Sums of squares for the gap of a 6-state chain with a matrix-product ground state

On an infinite chain with the states |0⟩, |1⟩, |2⟩, |3⟩, |4⟩, |5⟩, Ω has amplitudes ⋯A(s₁)A(s₂)⋯, where
A(0) = [[0,0,2], [0,0,0], [0,0,0]]
A(1) = [[0,0,0], [0,0,0], [2,0,0]]
A(2) = [[0,1,0], [0,0,2], [0,0,0]]
A(3) = [[0,0,0], [1,0,0], [0,1,0]]
A(4) = [[2,0,0], [0,−1,0], [0,0,0]]
A(5) = [[2,0,0], [0,2,0], [0,0,1]]
In H = Σhᵢ, each h projects 2 adjacent sites on the kernel of their density matrix in Ω. Bound the bulk gap Δ.

All bounds are rounded outwards (lower ones down, upper ones up). The percentage width comes from the printed bounds, as does the percentage after “at least”, which is rounded down.

The entries of A(s₁)A(s₂) give the 2-site states that occur in Ω:
(1,1): 4|01⟩ + |23⟩ + 4|44⟩ + 4|45⟩ + 4|54⟩ + 4|55⟩
(1,2): 2|03⟩ − |24⟩ + 2|25⟩ + 2|42⟩ + 2|52⟩
(1,3): 2|05⟩ + 2|22⟩ + 4|40⟩ + 4|50⟩
(2,1): 4|21⟩ + 2|34⟩ + 2|35⟩ − |43⟩ + 2|53⟩
(2,2): 2|23⟩ + |32⟩ + |44⟩ − 2|45⟩ − 2|54⟩ + 4|55⟩
(2,3): 2|25⟩ + 2|30⟩ − 2|42⟩ + 4|52⟩
(3,1): 4|14⟩ + 4|15⟩ + |33⟩ + 2|51⟩
(3,2): 2|12⟩ − |34⟩ + 2|35⟩ + |53⟩
(3,3): 4|10⟩ + 2|32⟩ + |55⟩
They span 9 of 36 dimensions. Products of length 2 span all 3×3 matrices and 3 sites have exactly 9 zero-energy states. So on any longer stretch those differ only by their end indices, and Ω is the infinite chain's only one. The range of h, split into the parts P that it does not mix, is the orthogonal complement, spanned by these vectors:
P₁: |00⟩; |02⟩; |04⟩; |11⟩; |13⟩; |20⟩; |31⟩; |41⟩
P₂: |45⟩ − |54⟩; |01⟩ + |10⟩ − 2|32⟩ − |45⟩; 2|01⟩ − |10⟩ + 2|32⟩ − 2|44⟩; |01⟩ + |32⟩ + 3|44⟩ − |45⟩ − |54⟩ − 2|55⟩; |10⟩ + 4|23⟩ − |32⟩ + |44⟩ − 2|55⟩
P₃: |03⟩ − |25⟩ + |30⟩; |03⟩ − |30⟩ − |42⟩; |25⟩ + |30⟩ − |52⟩; |03⟩ + 2|24⟩
P₄: |05⟩ − |22⟩; |40⟩ − |50⟩; |05⟩ + |22⟩ − |40⟩
P₅: |12⟩ + |34⟩ − |53⟩; |21⟩ − |34⟩ − |53⟩; |12⟩ − |35⟩ − 2|43⟩; |12⟩ + |21⟩ − |35⟩ + 2|43⟩
P₆: |14⟩ − |15⟩; |14⟩ − 2|51⟩; 2|33⟩ − |51⟩

The transfer map E(X) = ΣA(s)XA(s)ᵀ is [[8,1,4], [1,5,4], [4,1,1]] on X₁₁,X₂₂,X₃₃, [[2,2], [1,2]] on X₁₂,X₂₃ (likewise transposed) and 2 on X₁₃ (likewise transposed). From (x − 2)²(x² − 4x + 2)²(x³ − 14x² + 32x + 53) = 0 its top eigenvalue is λ = 10.45, with left eigenvector L = diag(1, 0.2829, 0.5428) and right R = diag(1, 0.5352, 0.4797). The next in modulus is 4.64, so the correlation length is 1.23.

One site has density matrix [[0.130,0,0,0,0,0], [0,0.147,0,0,0,0], [0,0,0.073,0,0,0], [0,0,0,0.039,0,0], [0,0,0,0,0.281,0.251], [0,0,0,0,0.251,0.330]]. A single mode Σₓe^(ikx)(Oₓ − ⟨O⟩)Ω is orthogonal to Ω, so Δ is at most its energy f/S, where f and S are the Fourier sums over all x of ⟨O₀†HOₓ⟩ and of the connected Cₓ = ⟨O₀†Oₓ⟩. Cₓ and S come from unrounded values. The 9 best distinct bounds from the |s⟩⟨t|, with k the best multiple of π/2 or π/3 for each O:
O | ⟨O⟩ | C₀, C₁, C₂ | f | k | S | Δ ≤
|0⟩⟨4| | 0 | 0.281, 0, 0 | 0.3378 − 0.08432 cos k | 0 | 0.2813 | 0.902
|1⟩⟨1| | 0.147 | 0.125, −0.0216, −0.000104 | 0.1322 − 0.02434 cos k | π | 0.1701 | 0.921
|1⟩⟨3| | 0 | 0.0388, 0, 0.00269 | 0.0482 − 0.00670 cos k | 0 | 0.0473 | 0.878
|1⟩⟨4| | 0 | 0.281, 0, 0 | 0.321 − 0.0922 cos k | 0 | 0.281 | 0.815
|1⟩⟨5| | 0 | 0.330, 0.0281, 0.00538 | 0.3996 − 0.03122 cos k | 0 | 0.3993 | 0.923
|2⟩⟨0| | 0 | 0.130, 0, 0.00238 | 0.1350 − 0.02367 cos k | 0 | 0.1375 | 0.810
|2⟩⟨2| | 0.0730 | 0.0677, 0.00710, 0.00379 | 0.0879 + 0.00141 cos k | 0 | 0.0953 | 0.938
|5⟩⟨2| | 0 | 0.0730, 0.0209, 0.00713 | 0.0850 + 0.00977 cos k | 0 | 0.136 | 0.697
|5⟩⟨3| | 0 | 0.0388, 0.0111, 0.00355 | 0.04475 + 0.007251 cos k | 0 | 0.07157 | 0.727
Optimizing a plane wave of one tensor B that replaces the A's on 1, 2 sites (45, 270 parameters, 0.2 s) gives Δ ≤ 0.227, 0.215 at k = 0.

Lower bounds. Let εₘ be the least nonzero level of m consecutive terms with open ends. Terms more than 1 apart commute, so their products are ≥ 0, and ‖h‖ ≤ 1. Squaring the block and adding its translates, as Knabe did, then gives Δ ≥ (mεₘ − 1)/(m − 1), which no length below makes positive. More flexibly, a semidefinite program makes Σᵢⱼhᵢhⱼ/(m − |i − j|) − γΣhᵢ/m + Y⊗1 − 1⊗Y ≥ 0 on the block, where Y acts on the excited states of m − 1 terms, within each class of strings that they connect. Over all translates Y cancels and only distant products are missing, so H² ≥ γH and Δ ≥ γ.
m | largest matrix | εₘ ≥ | unknowns in Y | γ | seconds
2 | 37 | 0.3078 | 55 | fails (≈ −0.044) | 0.1
3 | 196 | 0.2393 | 2600 | 0.135 | 12

What mattered at m = 3. Each version of that inequality is limited by a worst block state (uncertified), whose products at distance 0, 1, … add up to about the best γ, in units of its energy. With Y = 0 it has 24, 51, 25% of its energy on successive terms, whereas Y forces equal shares.
version | % of its energy in the leading parts of h | products by distance | γ
Y = 0 | P₅: 29, P₂: 29, P₃: 24, P₄: 13, the rest: 5 | 1.000, −1.146, 0.020 | none
no products beyond distance 1 | P₅: 30, P₂: 26, P₃: 26, P₄: 11, the rest: 7 | 1.0000, −0.9582 | 0.0418
full | P₃: 33, P₅: 29, P₂: 24, P₄: 8, the rest: 6 | 1.000, −0.902, 0.037 | 0.135
The best trial state puts <1, 25, 31, 15, 23, 6% of its energy in P₁, P₂, P₃, P₄, P₅, P₆.

So 0.135 ≤ Δ ≤ 0.215, a width of 37% of the upper bound. The level ε₃ exceeds Δ by at least 11%. A ring of 5 sites has gap 0.169 (uncertified).